Critical couplings of the finite-range well (1 − r²)²/r^(3/2), from Birman–Schwinger traces

In the continuum in three dimensions, H = −∇² − g v(r) (ħ = 1, mass ½), with v(r) = (1 − r²)²/r^(3/2) for r < 1 and v = 0 beyond. Bound states with ℓ = 3 appear at couplings g₁ < g₂ < …. Bound the first two from the sums Tₙ = Σⱼ gⱼ⁻ⁿ, then repeat for ℓ = 4 and for ℓ = 5.

Bounds are rounded outwards (lower ones down, upper ones up). Percentages come from the printed numbers.

At zero energy the radial function is r³f, with f″ + 8f′/r = −g v f and f(0) = 1. It joins 1/r⁴ at r = 1 when the Jost function D(g) = f(1) + f′(1)/7 vanishes. In f = Σ(−g)ⁿfₙ, with f₀ = 1, the step from v fₙ to fₙ₊₁ turns r^p into r^(p+2)/((p + 2)(p + 9)). With D = Σ(−g)ⁿdₙ, so that dₙ₊₁ = ∫₀¹ r v fₙ dr/7:

v f₀ = 1/r^(3/2) − 2√r + r^(5/2)
f₁ = 4√r/15 − 8r^(5/2)/95 + 4r^(9/2)/207
d₁ = 2/7 − 4/35 + 2/63 = 64/315 ≈ 0.2031746
v f₁ = 4/(15r) − 176r/285 + 8936r³/19665 − 2416r⁵/19665 + 4r⁷/207
f₂ = r/30 − 88r³/4275 + 2234r⁵/294975 − 1208r⁷/963585 + r⁹/7452
d₂ = 4/105 − 176/5985 + 8936/688275 − 2416/963585 + 4/13041 = 844288/43361325 ≈ 0.01947099
d₃ ≈ 0.001176811, d₄ ≈ 0.00005059407, d₅ ≈ 1.654368×10⁻⁶, d₆ ≈ 4.295290×10⁻⁸

Decimals are shown rounded, and later steps use unrounded values. D is the determinant Π(1 − g/gⱼ) of a positive kernel, so T₁ = d₁, T₂ = d₁T₁ − 2d₂, and so on by Newton's identities:

T₂ = 4096/99225 − 1688576/43361325 = 11264/4817925 ≈ 0.002337936
T₃ = 720896/1517646375 − 54034432/13658817375 + 9272039536/2626317404865 ≈ 0.00004943191
T₄ ≈ 0.0000100433096 − 0.0000455219313 + 0.0002390981570 − 0.0002023762642 ≈ 1.243271×10⁻⁶
T₅ ≈ 3.383306×10⁻⁸, T₆ ≈ 9.608144×10⁻¹⁰

Positivity means Tₙ^(−1/n) < g₁ < Tₙ₋₁/Tₙ. By Bonferroni's inequalities, the first zero of D cut off at order n is a lower bound for odd n and an upper one for even n. A validated node count gives 32.687 < g₁ < 32.688, and brackets give each printed bound's relative error, from the middle of that interval.

n | Tₙ^(−1/n) | Tₙ₋₁/Tₙ | zero at order n
1 | 4.9 (85%) | none | 4.9 (85%)
2 | 20.6 (37%) | 87.0 (166%) | none
3 | 27.2 (17%) | 47.3 (45%) | 8.1 (75%)
4 | 29.9 (8.5%) | 39.8 (22%) | none
5 | 31.1 (4.9%) | 36.8 (13%) | 11.5 (65%)
6 | 31.83 (2.6%) | 35.3 (8.0%) | none

Four traces also define a 2×2 Ritz problem, (T₁ − gT₂)(T₃ − gT₄) = (T₂ − gT₃)², or g² − 295.8553g + 9882.607 = 0. Its roots G₁ ≈ 38.3832 and G₂ ≈ 257.47 give g₁ ≤ 38.4, 1.2 times closer than T₃/T₄, and g₂ ≤ 258. Taking G₂⁻⁴ ≈ 2.28×10⁻¹⁰ out of T₄ raises that trace's bound from 29.9473 to g₁ ≥ 29.9487, which removes 0.051% of its error. Taking G₁⁻⁴ ≈ 4.6072×10⁻⁷ out of T₄ gives g₂ ≥ 33.6, which is 26% below the node count's g₂ ≈ 45.569.

For ℓ = 4, the divisor is (p + 2)(p + 11) and D = f(1) + f′(1)/9:
v f₀ = 1/r^(3/2) − 2√r + r^(5/2)
f₁ = 4√r/19 − 8r^(5/2)/115 + 4r^(9/2)/243
d₁ = 2/9 − 4/45 + 2/81 = 64/405 ≈ 0.1580247
v f₁ = 4/(19r) − 1072r/2185 + 194392r³/530955 − 2864r⁵/27945 + 4r⁷/243
f₂ = 2r/95 − 268r³/19665 + 97196r⁵/18583425 − 179r⁷/195615 + 2r⁹/19683
d₂ = 4/171 − 1072/58995 + 194392/23892975 − 2864/1760535 + 4/19683 ≈ 0.01193317
d₃ ≈ 0.0005751105, d₄ ≈ 0.00001993172
T₂ = 4096/164025 − 35924992/1505257425 = 66560/60210297 ≈ 0.001105459
T₃ ≈ 0.00017468978 − 0.00188573585 + 0.00172533159 ≈ 0.00001428552
T₄ ≈ 2.2574651×10⁻⁶ − 0.0000131916296 + 0.0000908816640 − 0.0000797268726 ≈ 2.206269×10⁻⁷
Then g² − 478.9924g + 26004.07 = 0, so 46.1 ≤ g₁ ≤ 62.5 and, from T₄, 50.4 ≤ g₂ ≤ 417.

For ℓ = 5, the divisor is (p + 2)(p + 13) and D = f(1) + f′(1)/11:
v f₀ = 1/r^(3/2) − 2√r + r^(5/2)
f₁ = 4√r/23 − 8r^(5/2)/135 + 4r^(9/2)/279
d₁ = 2/11 − 4/55 + 2/99 = 64/495 ≈ 0.1292929
v f₁ = 4/(23r) − 1264r/3105 + 29528r³/96255 − 368r⁵/4185 + 4r⁷/279
f₂ = r/69 − 632r³/65205 + 3691r⁵/962550 − 184r⁷/263655 + r⁹/12555
d₂ = 4/253 − 1264/102465 + 29528/5294025 − 368/322245 + 4/27621 = 27136/3368925 ≈ 0.008054795
d₃ ≈ 0.0003227395, d₄ ≈ 9.366453×10⁻⁶
T₂ = 4096/245025 − 54272/3368925 = 29696/48916791 ≈ 0.0006070717
T₃ = 1900544/24213811545 − 1736704/1667617875 + 7086561056/7319174853375 ≈ 5.280625×10⁻⁶
T₄ ≈ 6.8274748×10⁻⁷ − 4.88983814×10⁻⁶ + 0.00004172793864 − 0.00003746581031 ≈ 5.503767×10⁻⁸
Then g² − 707.5078g + 56852.18 = 0, so 65.2 ≤ g₁ ≤ 92.5 and, from T₄, 70.1 ≤ g₂ ≤ 616.

In these two cases node counts give g₁ ≈ 51.881 and 75.453, and g₂ ≈ 68.062 and 94.930, so g₂/g₁ goes from 1.39 to 1.31 and 1.26. Bargmann's 1/T₁ now falls short of g₁ by 88% and 90%, and T₂^(−1/2) by 42% and 46%. These intervals don't order the second ℓ = 3 level and the first ℓ = 5 level, which the node count puts at g ≈ 45.569 and 75.453.